Relaxation rate of a birth–death process with self-repressed production

A count n = 0, 1, 2, … rises by one at rate b(n) = 40/(n + 6) (self-repressed production) and falls by one at rate d(n) = 0.25n + 2 min(n, 4) (decay + service). Bound the generator's gap Δ, with no cut-off on n.

Bounds are rounded outwards (lower ones down, upper ones up), and the constant B in Hardy's inequality is rounded up. Percentages come from the printed bounds.

For any observable f, the differences f(n+1) − f(n) decay under a tridiagonal matrix whose row n is −d(n), a(n) = b(n) + d(n+1), −b(n+1). Constants drop out, so its lowest level is Δ. A positive trial vector with successive ratios v(n) gives Chen's Barta-type bound Δ ≥ inf κ(n), κ = a(n) − d(n)/v(n−1) − b(n+1)v(n).
With v = 1, κ = (n² + 13n + 202)/[4(n + 6)(n + 7)] for n ≥ 4, and runs 269/84, 83/28, 101/36, 97/36, 27/44, 73/132, …. Its infimum is the limit n → ∞, so Δ ≥ 1/4.
With v = 9/7, κ = (14n³ + 693n² + 4351n + 14262)/[252(n + 6)(n + 7)] for n ≥ 4, and runs 923/588, 57/28, 71/28, 769/252, 485/308, 1.66, …. Its least value is at n = 0, so Δ ≥ 923/588.

From π(n+1)/π(n) = b(n)/d(n+1), the equilibrium π runs 0.078, 0.23, 0.29, 0.22, 0.11, 0.046, 0.018, 0.0061, …, with median 2. Hardy's inequality gives Δ ≥ 1/(4B), where B is the largest product of a tail's probability and the resistance Σ1/(πb) between it and the median. From the unrounded π, the largest on each side are 0.309 × 0.757 for n ≤ 1 and 0.180 × 1.72 for n ≥ 4. So Δ ≥ 1/(4 × 0.31) ≥ 0.806.

To force κ ≥ x, take p(n) = b(n+1)v(n) from the pivots p(n) = a(n) − x − b(n)d(n)/p(n−1):
n | b | d | a | p at x = 2.14, rounded down | at 2.15, up
0 | 20/3 | 0 | 107/12 | 6.776 | 6.767
1 | 40/7 | 2.25 | 143/14 | 6.176 | 6.165
2 | 5 | 4.5 | 11.75 | 5.966 | 5.951
3 | 40/9 | 6.75 | 121/9 | 6.275 | 6.254
4 | 4 | 9 | 13.25 | 5.372 | 5.344
5 | 40/11 | 9.25 | 289/22 | 4.734 | 4.693
6 | 10/3 | 9.5 | 157/12 | 4.254 | 4.186
7 | 40/13 | 9.75 | 170/13 | 3.884 | 3.761
8 | 20/7 | 10 | 367/28 | 3.61 | 3.361
9 | 8/3 | 10.25 | 79/6 | – | 2.885
10 | 2.5 | 10.5 | 13.25 | – | 2.002
11 | 40/17 | 10.75 | 227/17 | – | −1.431
As p(8) ≥ (4/3)b(9), continue with v = 4/3. Then κ(9 + j) − 2.14 ≥ (75j³ + 3132j² + 27017j + 1680)/[1200(j + 15)(j + 16)] ≥ 0, so Δ ≥ 2.14. The pivot −1.431 shows that a finite block has a level at or below 2.15, so Δ ≤ 2.15.

The same two tests, with x optimized:
pivots kept | tail v | Δ ≥ | Δ ≤ | width over the best upper bound | seconds
2 | 4/3 | 1.65 | 5.93 | 200% | 0.09
5 | 11/7 | 2.01 | 2.99 | 46% | 0.09
7 | 10/7 | 2.122 | 2.42 | 14% | 0.09
10 | 4/3 | 2.1428 | 2.174 | 1.5% | 0.09
12 | 9/7 | 2.14414 | 2.1483 | 0.19% | 0.09
15 | 5/4 | 2.14424 | 2.14435 | 0.0051% | 0.09
17 | 11/9 | 2.14424 | 2.14426 | <0.001% | 0.09

So 2.14424 ≤ Δ ≤ 2.14426, a width of under 0.001% of the upper bound. Hardy reaches 38% of that bound, and v = 9/7 reaches 73%. The test function n has ⟨b⟩/Var n ≈ 4.96/2.06, about 1.12 times that bound (uncertified).